Delsarte–Yudin bounds for 37 particles on a circle with the flat-topped repulsion exp(−(r/1.5)³)

N = 37 classical particles lie on the unit circle in ℝ², and r is the chord between two. The energy E sums exp(−(r/1.5)³) over all 666 pairs, and E₀ is its minimum. Particles may coincide.

Bounds, including those on the energy's second difference in N, are rounded outwards (lower ones down, upper ones up). Gaps and the slack on the trial come from the printed bounds, and shares of the slack are rounded so that they add up.

Write exp(−(r/1.5)³) as f(t), with t = x·y = 1 − r²/2. For a pair at the angle θ put P_k(t) = cos kθ. By the addition theorem, each structure factor S_k = 1 + (2/37) Σ_pairs P_k(t) is a sum of squares. For h = Σ c_k P_k,
E = 684.5 c₀ − 18.5 h(1) + Σ_pairs (f − h) + 18.5 Σ_(k≥1) c_k S_k,
so E₀ ≥ 684.5 c₀ − 18.5 h(1) if h ≤ f and c₁, c₂, … ≥ 0. Numerically f = 0.503 + 0.482 P₁ + 0.0582 P₂ − 0.0251 P₃ − 0.0126 P₄ − 0.00320 P₅ − 0.000926 P₆ + … The negative P₃ term rules out h = f.

Linear programs find h, and interval arithmetic proves h ≤ f. The dual optimum (uncertified) gives a particle w partners at each contact point t, and its first negative S_k shows the least degree worth trying next.
degree | t (w) with w ≥ 0.01 | f(t) | lower bound | next S_k ≤ −0.002 (k ≤ 37) | seconds
1 | −0.028 (36) | 0.417 | 278.1 | S₂ = −35 | 0.08
2 | −0.5 (24.7), 1 (11.3) | 0.214, 1 | 307.534 | – | 0.06

The best of 300 descents puts the particles on 3 sites, to within r = 0.02: 1 site holding 13 and 2 sites holding 12. Pairs of sites lie at t = −0.514 (×2), −0.471 (×1). Its S_k start 0.012, 0.078, 37, 0.0033, 0.21, 37. Its verified energy gives 307.534 ≤ E₀ ≤ 307.740. Random positions average 334.72, so the correlation energy (the amount that the upper bound saves) is 26.98. Relative to the correlation energy, the gap is 110% at degree 1 and 0.76% at 2.

A short certificate is exactly
h = 0.47629 + 0.4592 P₁ + 0.0645 P₂,
with h ≤ f proved on 18 subintervals. It has h(1) = 0.99999 against f(1) = 1, so E₀ ≥ 307.520. Its slack on the trial is 0.220. From unrounded values, the S_k supply 87.5% of that, including S₁ (45.3%) and S₂ (42.2%). The table shares out the rest, assigning the trial's pairs to the nearest local minimum of f − h.
t | P₁, P₂ | f | h | pairs | share of slack
−0.5 | −0.5, −0.5 | 0.21447 | 0.21444 | 456 | 11.5%
1 | 1, 1 | 1.00000 | 0.99999 | 210 | 1.0%

The same h gives E₀ ≥ 0.238145N² − 0.499995N for every N.
N | lower | trial's sites × occupancy | upper
35 | 274.227 | 2×12 + 1×11 | 274.442
36 | 290.6361 | 3×12 | 290.6497
37 | 307.520 | 1×13 + 2×12 | 307.740
38 | 324.881 | 2×13 + 1×12 | 325.098
39 | 342.7187 | 3×13 | 342.7347
With the best bounds for 37, this puts E₀(38) − 2E₀(37) + E₀(36) between 0.03 and 0.68.

Must particles come close? If all pairs have r ≥ r₀, h ≤ f is only needed there, and degree 37 gives E ≥ 307.573 for r₀ = 0.02 and E ≥ 307.981 for r₀ = 0.05. The last exceeds the upper bound, so every ground state has a pair with r < 0.05.